Bound states of a network with six attractive vertices and three leads

The wires are AB, AD, BC, CF, DE, EF, EG, GJ, HI of length 1; DI, GH of length 2. Half-infinite leads start at F, I and J. A continuous ψ has the energy ∫ψ′² + Σαψ(vertex)², with α = −1 at A, B and C; α = −1/2 at D, E and J; α = 0 at F and I; α = 1 at H; α = 3 at G. Count the levels λ = −κ² below the continuum, and bound them.

Bounds on λ and κ are rounded outwards (lower ones down, upper ones up), and for the supersolution κ coth κℓ is rounded down and κ/sinh κℓ up. Percentages come from the printed bounds, and are rounded up.

For given vertex values, named after the vertices, the least energy is approached with ψ linear on the wires and nearly constant on the leads:

A² + B² + C² + 2D² + 5E²/2 + 2F² + 11G²/2 + 5H²/2 + 3I²/2 + J²/2 − 2AB − 2AD − 2BC − 2CF − 2DE − DI − 2EF − 2EG − GH − 2GJ − 2HI
= (1/2)(J − 2G)² + (A − B − D)² + (C − B − F)² − (B + D + F)² + 2(F + D/2 − E/2)² + (3/2)(D − E/3 − I/3)² + (11/6)(E − 6G/11 − I/11)² + (65/22)(G − 11H/65 − 2I/65)² + (157/65)(H − 66I/157)² + (279/314)I².

With one negative square, there is exactly one negative level.

Cutting every wire at its midpoint lowers all levels, and forcing ψ = 0 at a vertex's neighbours raises the lowest. Either way, each attractive vertex is left at the centre of a star, whose κ solves one equation.

vertex | cut star | pinned star
A, B, C | κ[2 tanh(κ/2)] = 1, κ ≤ 1.044 | unbound: Σ1/ℓ = 2 ≥ 1
D | κ[2 tanh(κ/2) + tanh(κ)] = 1/2, κ ≤ 0.514 | unbound: Σ1/ℓ = 5/2 ≥ 1/2
E | κ[3 tanh(κ/2)] = 1/2, κ ≤ 0.586 | unbound: Σ1/ℓ = 3 ≥ 1/2
J | κ[1 + tanh(κ/2)] = 1/2, κ ≤ 0.416 | unbound: Σ1/ℓ = 1 ≥ 1/2

So λ₁ ≥ −1.09. No pinned star binds, though the network does.

For given vertex values, the least energy plus κ²∫ψ² is a quadratic form. Its matrix Q has the diagonal α + κ×(leads) + Σκ coth κℓ and the off-diagonals −κ/sinh κℓ. At κ = 0.84, (κ coth κℓ, κ/sinh κℓ) is (1.224, 0.892) for ℓ = 1; (0.900, 0.325) for ℓ = 2. Rounded down and applied to (43, 52, 41, 17, 10, 14, 2, 2, 3, 2), Q gives

A: 1.448×43 − 0.892×(52 + 17) = 0.716
B: 1.448×52 − 0.892×(43 + 41) = 0.368
C: 1.448×41 − 0.892×(52 + 14) = 0.496
D: 2.848×17 − 0.892×(43 + 10) − 0.325×3 = 0.165
E: 3.172×10 − 0.892×(17 + 14 + 2) = 2.284
F: 3.288×14 − 0.892×(41 + 10) = 0.54
G: 6.348×2 − 0.892×(10 + 2) − 0.325×2 = 1.342
H: 3.124×2 − 0.325×2 − 0.892×3 = 2.922
I: 2.964×3 − 0.325×17 − 0.892×2 = 1.583
J: 1.564×2 − 0.892×2 = 1.344

Such a positive vector with no negative row (a supersolution) makes Q positive semidefinite, so λ₁ ≥ −0.7056. In general Q has one negative pivot for each level below −κ². Take the pivots from A to J.

At κ = 0.828 they are 1.44, 0.881, 0.530, 1.32, 2.55, 0.137, 3.88, 3.08, 0.870, 1.17, and at 0.827 the negative one is I's −1.7, so −0.6856 ≤ λ₁ ≤ −0.6839.

Against that upper bound, κ² of the deepest cut star overstates the binding energy by at most 60%, and the supersolution, with κ set just above the numerical ground state's, overstates it by at most 3.2%.

With R the inverse of the zero-energy form's matrix, changing one α by −1/Rᵥᵥ makes that form singular, and a level passes through zero.

vertex | α | Rᵥᵥ | the count becomes
A | −1 | 421/558 | 2 for α < −979/421 ≈ −2.33
B | −1 | 19/558 | 2 for α < −577/19 ≈ −30.4
C | −1 | 28/31 | 2 for α < −59/28 ≈ −2.11
D | −1/2 | 28/31 | 2 for α < −45/28 ≈ −1.61
E | −1/2 | 188/279 | 2 for α < −373/188 ≈ −1.98
F | 0 | 421/558 | 2 for α < −558/421 ≈ −1.33
G | 3 | 101/279 | 2 for α < 24/101 ≈ 0.238
H | 1 | 19/31 | 2 for α < −12/19 ≈ −0.632
I | 0 | 314/279 | 2 for α < −279/314 ≈ −0.889
J | −1/2 | 962/279 | 2 for α < −380/481 ≈ −0.790